How many s, p and d electrons does Cu²¹⁺ have?

Cu²¹⁺ (oxygen-like copper) has 8 electrons and a fixed nucleus, with H = Σᵢ(−½∇ᵢ² − 29/rᵢ) + W (continuum, nonrelativistic, atomic units), where W sums 1/rᵢⱼ over 28 pairs. Let n count the electrons with orbital angular momentum l. Bound ⟨n⟩ in an exact ground state, of energy E.

Bounds are rounded outwards (lower ones down, upper ones up). The gap and percentages come from the printed numbers.

The Hartree–Fock determinant 1s² 2s² 2p⁴ ³P gives E ≤ −1315.3. So for any number t, a lower bound L on H + tn gives, in the ground state, t⟨n⟩ ≥ L − E ≥ L + 1315.3. Smearing the 8 electrons to Gaussians of width s lowers their repulsion, and their difference from a screening charge (charges q shaped like exp(−r²/a²)) has a positive Coulomb energy. Dropping that square gives Onsager's inequality W ≥ Σᵢu(rᵢ) − D, with u(r) = maxₛ[Σq erf(r/√(a² + s²))/r − 1/(√(2π)s)] and D = ΣΣqq′/√(π(a² + a′²)). That leaves independent electrons, whose lowest levels we add up. At t = 0, (q, a) = (1.48, 0.051), (2.91, 0.13), (3.6, 0.25) gives D ≤ 164.12 (the unrounded sum of self-energies near 17.1, 26.0, 20.7 and cross terms near 34.8, 23.6, 42.0). At a few radii, with one term for each Gaussian and the smeared electron's self-energy last, adding the terms as rounded:

r | best s | u(r) | screened charge 29 − ru
0.05 | 0.045 | 20.8 + 22.9 + 15.8 − 8.9 = 50.6 | 26.5
0.1 | 0.063 | 13.6 + 19.6 + 15.0 − 6.3 = 41.9 | 24.8
0.2 | 0.11 | 7.3 + 13.1 + 12.6 − 3.6 = 29.4 | 23.1
0.5 | 0.26 | 2.94 + 5.73 + 6.84 − 1.53 = 13.98 | 22.0

Lower bounds on the filled levels of −½∇² − 29/r + u are 1s² −370.52, 2s² −75.53, 2p⁴ −72.26, so E ≥ −1181.14 − 164.12 ≥ −1345.3. That gap, 30.0 or 2.3% of the upper bound's size, gets divided by t, so t can't be small, while a large t distorts the atom.

The term tn shifts every level of one l by t, so t > 0 bounds the count from below and t < 0 from above. Each time the screening is refitted and the levels are refilled. An l that the determinant leaves empty is only lowered. The table has the best t of a round series, and, if that gives information, a smaller and a larger one.

l | t | L | count
s | 150 | −1038.6 | ≥ 1.84
s | 300 | −738.6 | ≥ 1.92
s | 700 | −641.4 | ≥ 0.96
s | −20 | −1425.3 | ≤ 5.50
s | −50 | −1558.8 | ≤ 4.87
s | −100 | −1934.6 | ≤ 6.20
p | 20 | −1265.3 | ≥ 2.50
p | 50 | −1162.1 | ≥ 3.06
p | 100 | −1162.1 | ≥ 1.53
p | −150 | −2238.6 | ≤ 6.16
p | −300 | −3138.6 | ≤ 6.08
p | −700 | −6241.4 | ≤ 7.04
d | −20 | −1345.3 | ≤ 1.50
d | −50 | −1357.8 | ≤ 0.85
d | −100 | −1653.6 | ≤ 3.39

With the s levels raised by 300, (q, a) = (1.42, 0.052), (2.81, 0.12), (3.73, 0.23) gives D ≤ 171.22 and, per electron, the lower bounds 2p⁶ −71.55, 1s² −69.01, so H + tn ≥ −567.32 − 171.22 ≥ −738.6. Compared with t = 0, the filling has 2 more in 2p, with 2 fewer in 2s. Hence the s count is ≥ (−738.6 + 1315.3)/300 ≥ 1.92.

With the p levels raised by 50, (q, a) = (1.65, 0.056), (2.04, 0.17), (4.28, 0.46) gives D ≤ 103.56 and, per electron, the lower bounds 1s² −384.20, 2s² −82.09, 3s² −32.53, 3d² −30.43, so H + tn ≥ −1058.50 − 103.56 ≥ −1162.1. Compared with t = 0, the filling has 2 more in 3s and 2 more in 3d, with 4 fewer in 2p. Hence the p count is ≥ (−1162.1 + 1315.3)/50 ≥ 3.06.

With the p levels lowered by 300, (q, a) = (1.42, 0.052), (2.81, 0.12), (3.73, 0.23) gives D ≤ 171.22 and, per electron, the lower bounds 2p⁶ −371.55, 1s² −369.01, so H + tn ≥ −2967.32 − 171.22 ≥ −3138.6. Compared with t = 0, the filling has 2 more in 2p, with 2 fewer in 2s. Hence the p count is ≤ (−3138.6 + 1315.3)/(−300) ≤ 6.08.

Taking the best rows, and that each count lies between 0 and 8:

l | determinant | certified
s | 2 + 2 | 1.92 to 4.87
p | 4 | 3.06 to 6.08
d | 0 | 0.00 to 0.85

The lower bounds account for 4.98 of the 8 electrons, or 62%. The table shows a positive mean count for s and p, and leaves that open for d.